Cutting 1,4-diphenylbutadiene into fragments: lower bounds in the Hubbard model

The molecule is C₁₆H₁₄, with the SMILES C(C=Cc1ccccc1)=Cc1ccccc1. Its 16 carbons, numbered in that order, have one π orbital each, and the 17 bonds are 1–2–…–9, 10–11–…–16, 1–10, 4–9 and 11–16. The Hamiltonian is H = −t Σ hᵢⱼ + U Σ nᵢ↑nᵢ↓, where hᵢⱼ = Σσ (c†ᵢσ cⱼσ + h.c.) hops along a bond. Here t = 1 and U = 2, so energies are in units of t.

We bound E₀, the lowest energy of this finite lattice model with 16 π electrons, using interacting pieces of at most six atoms.

Bounds are rounded outwards (lower ones down, upper ones up), unless marked “about”. Gaps and percentages come from the printed numbers.

From above, the best determinant found, which breaks spin symmetry with |n↑ − n↓| up to 0.29, gives −13.408 and a matrix-product state of bond dimension 200 gives E₀ ≤ −14.508, with a hopping energy of −20.3. For a lower bound, put xᵢ = nᵢ − 1 and qᵢ = xᵢ²/2. Since Σxᵢ = 0, the on-site terms equal 2Σqᵢ. If H is cut into pieces, E₀ is at least the sum of their lowest eigenvalues, each taken over all electron numbers N and spins S (Anderson's bound).

Start with the stars (an atom and its neighbours). Each term is shared equally among those of the 16 pieces that contain it. Like pieces share a row.

piece | how many | N, S | energy ≥
−(1/2)(h₁₂ + h₂₃) + (2/3)(q₁ + q₂ + q₃) | 8 | 3, 1/2 | −1.05126
−(1/2)(h₁,₁₀ + h₁₀,₁₁) + (2/3)(q₁ + q₁₀) + (1/2)q₁₁ | 6 | 3, 1/2 | −1.07430
−(1/2)(h₃₄ + h₄₅ + h₄₉) + (2/3)(q₃ + q₅ + q₉) + (1/2)q₄ | 2 | 4, 1 | −1.36893

So E₀ ≥ −8×1.05126 − 6×1.07430 − 2×1.36893 = −17.59374. The pieces' ground states disagree: ⟨h₃₄⟩ is 1.13 in {3, 4, 5, 9} but 1.41 in {2, 3, 4} (the symmetry-averaged trial state has 0.82), and ⟨q₃⟩ is 0.107 in {3, 4, 5, 9} but 0.202 in {2, 3, 4} (the trial state has 0.168). Moving a little of a term to the piece where it contributes the higher energy raises the sum.

The next table tunes the shares, then adds a free-electron piece that spans the whole graph (its minimum is −Σ|one-electron levels|), and then lets overlapping pieces trade terms Sᵢ·Sⱼ, xᵢxⱼ and longer hops that cancel in the sum. A linking piece is a bond that those rings miss, with its neighbours if that makes at most six.

pieces | how many | atoms in each | equal | tuned | free piece | trades | gap/hopping energy | seconds
bonds | 17 | 2 | −26.935 | −26.929 | −19.352 | −19.352 | 24% | 0.3
stars | 16 | 3–4 | −17.594 | −16.391 | −16.352 | −16.231 | 8.5% | 0.5
connected triples | 20 | 3 | −18.321 | −17.347 | −16.691 | −16.650 | 11% | 1
hexagons with linking pieces | 7 | 4–6 | −16.434 | −15.466 | −15.437 | −15.004 | 2.4% | 2.5
connected sets of four | 25 | 4 | −18.520 | −16.011 | −15.994 | −15.201 | 3.4% | 1.5
bonds with all their neighbours | 17 | 4–5 | −17.711 | −15.955 | −15.934 | −15.062 | 2.7% | 1.7

For the hexagons with linking pieces, the three steps remove 50%, 2% and 22% of the equal shares' gap. Without the free piece, the tuned bonds do worse than simply dropping U, which gives about −21.40.

Here is a whole certificate on the hexagons with linking pieces, with the shares from the column “trades” rounded. Copies are images under the symmetries of H. A piece's slack is its mean in the symmetry-averaged trial state less its bound.

piece | copies | N, S | energy ≥ | slack
−0.46h₁₂ − 0.13h₁₄ − 0.79h₂₃ − 0.34h₃₄ − 0.06q₁ + 1.99q₂ + 1.45q₃ + 0.01q₄ − 0.02x₁x₂ − 0.01x₁x₃ + 0.14x₂x₃ − 0.06(x₂x₄ + x₃x₄) + 0.01S₁·S₃ + 0.13S₂·S₃ + 0.04S₂·S₄ − 0.09S₃·S₄ | 2 | 4, 0 | −1.367 | 0.034
−0.01(h₁₂ + h₁,₁₀ + h₂₃) + 0.05(q₁ + q₂) + 0.04x₁x₂ + 0.01(x₁x₃ + x₂x₁₀) − 0.01(S₁·S₃ + S₂·S₁₀) | 1 | 4, 0 | −0.032 | 0.006
−0.18h₁,₁₀ − 0.05(h₁,₁₂ + h₁,₁₆) − 0.46h₁₀,₁₁ − 0.42(h₁₁,₁₂ + h₁₁,₁₆) + 0.02q₁ + 0.55q₁₀ + 1.99q₁₁ + 0.09(q₁₂ + q₁₆) − 0.14x₁x₁₀ + 0.06(x₁x₁₁ + x₁₀x₁₁) + 0.03(x₁₁x₁₂ + x₁₁x₁₆) − 0.13S₁·S₁₀ − 0.04S₁·S₁₁ + 0.09S₁₀·S₁₁ + 0.26(S₁₁·S₁₂ + S₁₁·S₁₆) + 0.16S₁₂·S₁₆ | 2 | 5, 1/2 | −1.204 | 0.101
−0.24(h₄₅ + h₄₉) − 0.17h₄₇ − 0.98(h₅₆ + h₈₉) + 0.02(h₅₈ + h₆₉) − 0.99(h₆₇ + h₇₈) + 1.91(q₅ + q₉) + 2(q₆ + q₇ + q₈) − 0.03(x₄x₅ + x₄x₉) − 0.26(S₄·S₅ + S₄·S₉) − 0.16S₅·S₉ | 2 | 6, 1 | −3.641 | 0.047
−0.07h₁₂ + 0.13(h₁₄ + h₂,₁₁) − 0.02(h₁,₁₀ + h₂₃ + h₅₆ + h₅₈ + h₆₉ + h₈₉ + h₁₂,₁₃ + h₁₂,₁₅ + h₁₃,₁₆ + h₁₅,₁₆) + 0.05(h₁,₁₂ + h₁,₁₆ + h₂₅ + h₂₉) − 0.2(h₃₄ + h₁₀,₁₁) − 0.34(h₄₅ + h₄₉ + h₁₁,₁₂ + h₁₁,₁₆) + 0.17(h₄₇ + h₁₁,₁₄) − 0.01(h₆₇ + h₇₈ + h₁₃,₁₄ + h₁₄,₁₅) | 1 | free | −2.572 | 0.150

So E₀ ≥ −2×1.367 − 0.032 − 2×1.204 − 2×3.641 − 2.572 = −15.028. The slacks of all copies add up to 0.520, which is this certificate's gap, and 39% of that lies in the piece on {1, 10, 11, 12, 16} and its image. The best entry in the table of all the cuts gives −15.004 ≤ E₀ ≤ −14.508.